A sum of squares for the transverse-field Ising model on a graph of six sites and nine bonds

Each site has a spin ½ with Pauli matrices X, Y, Z, and a string is a product of these. Enclose the lowest eigenvalue E₀ of
  (a) H = Z₁Z₂ + Z₁Z₃ + Z₂Z₄ + 2Z₂Z₅ + 2Z₂Z₆ + Z₃Z₄ + 2Z₃Z₅ + 2Z₃Z₆ + 4Z₅Z₆ − 5X₁ − 2X₂ − 2X₃ − 5X₄ − 3X₅ − 3X₆
  (b) H = 2Z₁Z₂ + 2Z₁Z₃ + 2Z₂Z₄ + 4Z₂Z₅ + 4Z₂Z₆ + 2Z₃Z₄ + 4Z₃Z₅ + 4Z₃Z₆ + 4Z₅Z₆ − 4X₁ − 2X₂ − 2X₃ − 4X₄ − X₅ − X₆

Bounds are rounded outwards (lower ones down, upper ones up). Unless stated otherwise, percentages come from the rounded numbers as printed.

(a) Giving each term its own lowest eigenvalue, E₀ ≥ −36. The aim is to write the energy as a constant plus squares A†A, whose means cannot be negative. H is unchanged by the site permutations (1 4), (2 3) and (5 6). Average the ground state over the group that these generate, and write ≃ between operators that then have equal means. Then H ≃ 4Z₁Z₂ + 8Z₂Z₅ + 4Z₅Z₆ − 10X₁ − 4X₂ − 6X₅. In A†A, two strings with real coefficients leave a cross term only if they commute, and a relative factor i reverses that. Take
  A₁ = 6 + Z₃Z₅ + 3Z₃Z₆ − 5X₃ − Z₂Z₃
    A₁² = 72 + 12Z₃Z₅ + 36Z₃Z₆ − 60X₃ − 12Z₂Z₃ + 6Z₅Z₆ − 2Z₂Z₅ − 6Z₂Z₆ ≃ 72 + 40Z₂Z₅ − 60X₂ − 12Z₂Z₃ + 6Z₅Z₆
  A₂ = 6 + Z₂Z₅ + 2Z₃Z₅ + 3Z₅Z₆ − 5X₅
    A₂² = 75 + 12Z₂Z₅ + 24Z₃Z₅ + 36Z₅Z₆ − 60X₅ + 4Z₂Z₃ + 6Z₂Z₆ + 12Z₃Z₆ ≃ 75 + 54Z₂Z₅ + 36Z₅Z₆ − 60X₅ + 4Z₂Z₃
  A₃ = 5Z₁ + Z₂ + Z₃ − 5iY₁
    A₃†A₃ = 52 + 10Z₁Z₂ + 10Z₁Z₃ − 50X₁ + 2Z₂Z₃ ≃ 52 + 20Z₁Z₂ − 50X₁ + 2Z₂Z₃
Let W = 2A₁² + 3A₂² + 6A₃†A₃, and compare it with the energy term by term:
operator | coefficient in W | in 30H
Z₁Z₂ | 6·20 = 120 | 120
Z₂Z₅ | 2·40 + 3·54 = 242 | 240
Z₅Z₆ | 2·6 + 3·36 = 120 | 120
X₁ | 6·(−50) = −300 | −300
X₂ | 2·(−60) = −120 | −120
X₅ | 3·(−60) = −180 | −180
Z₂Z₃ | 2·(−12) + 3·4 + 6·2 = 0 | 0
1 | 2·72 + 3·75 + 6·52 = 681 | 0
So 30H ≃ W − 681 − 2Z₂Z₅. As ⟨W⟩ ≥ 0 and no string's mean exceeds 1 in size, E₀ ≥ (−681 − 2)/30 = −683/30 ≥ −22.7667.

For an upper bound, take these blocks side by side (unnormalized, with Z = 1 on ↑):
  5|↑↑↑⟩ + 6|↑↑↓⟩ + 7|↑↓↑⟩ + 6|↑↓↓⟩ + 6|↓↑↑⟩ + 7|↓↑↓⟩ + 6|↓↓↑⟩ + 5|↓↓↓⟩ on sites 1, 3 and 4, with ⟨X₁⟩ = ⟨X₄⟩ = 72/73, ⟨Z₁⟩ = ⟨Z₃⟩ = ⟨Z₄⟩ = 0, ⟨X₃⟩ = 71/73, ⟨Z₁Z₃⟩ = ⟨Z₃Z₄⟩ = −12/73
  2|↑↑↑⟩ + 4|↑↑↓⟩ + 4|↑↓↑⟩ + 3|↑↓↓⟩ + 3|↓↑↑⟩ + 4|↓↑↓⟩ + 4|↓↓↑⟩ + 2|↓↓↓⟩ on sites 2, 5 and 6, with ⟨X₂⟩ = 44/45, ⟨Z₂⟩ = ⟨Z₅⟩ = ⟨Z₆⟩ = 0, ⟨X₅⟩ = ⟨X₆⟩ = 8/9, ⟨Z₂Z₅⟩ = ⟨Z₂Z₆⟩ = −1/9, ⟨Z₅Z₆⟩ = −19/45
A term's mean is the product of its parts' means in the blocks. This gives ⟨H⟩ = −12/73 + 2·(−1/9) + 2·(−1/9) − 12/73 + 4·(−19/45) − 5·(72/73) − 2·(44/45) − 2·(71/73) − 5·(72/73) − 3·(8/9) − 3·(8/9) ≤ −21.5592.

Hence −22.7667 ≤ E₀ ≤ −21.5592, a gap of 5.6% of the trial energy's depth below the spectrum's mean (at 0). Numerically (uncertified) E₀ ≈ −22.1657, so the upper bound has 50% of the slack. Of the unrounded lower bound's slack in the ground state, in shares rounded to add up, the squares in turn hold 53%, 27%, 7%, and the leftover terms 13%.

(b) Term by term, E₀ ≥ −42. Average as before. Then H ≃ 8Z₁Z₂ + 16Z₂Z₅ + 4Z₅Z₆ − 8X₁ − 4X₂ − 2X₅. Take
  A₁ = 3 + 7Z₂Z₄ + Z₃Z₄ − 7iZ₂Y₄ + iZ₃Y₄ + 3Z₂Z₃
    A₁†A₁ = 118 + 48Z₂Z₄ + 48Z₃Z₄ + 18Z₂Z₃ − 96X₄ ≃ 118 + 96Z₁Z₂ + 18Z₂Z₃ − 96X₁
  A₂ = 7 + 4Z₃Z₆ − 3X₃ − 2iZ₂Y₅ + 2iZ₃Y₅ + 2iZ₅Y₆ − 2Z₂Z₃
    A₂†A₂ = 90 + 56Z₃Z₆ − 42X₃ − 36Z₂Z₃ + 16Z₃Z₅X₆ − 16Z₂Z₆ − 12Y₃Y₅ ≃ 90 + 40Z₂Z₅ − 42X₂ − 36Z₂Z₃ + 16Z₂Z₅X₆ − 12Y₂Y₅
  A₃ = 1 + 4Z₂Z₅ + 9Z₂Z₆ + 12Z₅Z₆ + X₂ − 3iY₂Z₆ − 2iY₅Z₆
    A₃†A₃ = 256 + 224Z₂Z₅ + 120Z₂Z₆ + 96Z₅Z₆ − 52X₂ − 16Z₂X₅Z₆ − 48X₅ + 12Y₂Y₅ ≃ 256 + 344Z₂Z₅ + 96Z₅Z₆ − 52X₂ − 16Z₂Z₅X₆ − 48X₅ + 12Y₂Y₅
Let W = 2A₁†A₁ + A₂†A₂ + A₃†A₃:
operator | in W | in 24H
Z₁Z₂ | 2·96 = 192 | 192
Z₂Z₅ | 40 + 344 = 384 | 384
Z₅Z₆ | 96 | 96
X₁ | 2·(−96) = −192 | −192
X₂ | −42 − 52 = −94 | −96
X₅ | −48 | −48
Z₂Z₃ | 2·18 − 36 = 0 | 0
Z₂Z₅X₆ | 16 − 16 = 0 | 0
Y₂Y₅ | −12 + 12 = 0 | 0
1 | 2·118 + 90 + 256 = 582 | 0
So 24H ≃ W − 582 − 2X₂. Thus E₀ ≥ (−582 − 2)/24 = −73/3 ≥ −24.3334.

For an upper bound, take these blocks side by side:
  2|↑⟩ + |↓⟩ on site 1, with ⟨X₁⟩ = 4/5, ⟨Z₁⟩ = 3/5
  |↑↑⟩ + 7|↓↑⟩ + |↓↓⟩ on sites 2 and 6, with ⟨X₂⟩ = ⟨X₆⟩ = 14/51, ⟨Z₂⟩ = −49/51, ⟨Z₆⟩ = 49/51, ⟨Z₂Z₆⟩ = −47/51
  |↑↑⟩ + 7|↓↑⟩ + |↓↓⟩ on sites 3 and 5, with ⟨X₃⟩ = ⟨X₅⟩ = 14/51, ⟨Z₃⟩ = −49/51, ⟨Z₅⟩ = 49/51, ⟨Z₃Z₅⟩ = −47/51
  2|↑⟩ + |↓⟩ on site 4, with ⟨X₄⟩ = 4/5, ⟨Z₄⟩ = 3/5
This gives ⟨H⟩ = 2·(3/5)·(−49/51) + 2·(3/5)·(−49/51) + 2·(−49/51)·(3/5) + 4·(−49/51)·(49/51) + 4·(−47/51) + 2·(−49/51)·(3/5) + 4·(−47/51) + 4·(−49/51)·(49/51) + 4·(49/51)·(49/51) − 4·(4/5) − 2·(14/51) − 2·(14/51) − 4·(4/5) − 14/51 − 14/51 ≤ −23.7237.

Hence −24.3334 ≤ E₀ ≤ −23.7237, a gap of 2.6% of the trial energy's depth below the spectrum's mean (at 0). Numerically E₀ ≈ −23.9862, so the lower bound has 57% of the slack. The squares hold 15%, 50%, 16%, and the leftover terms 19%.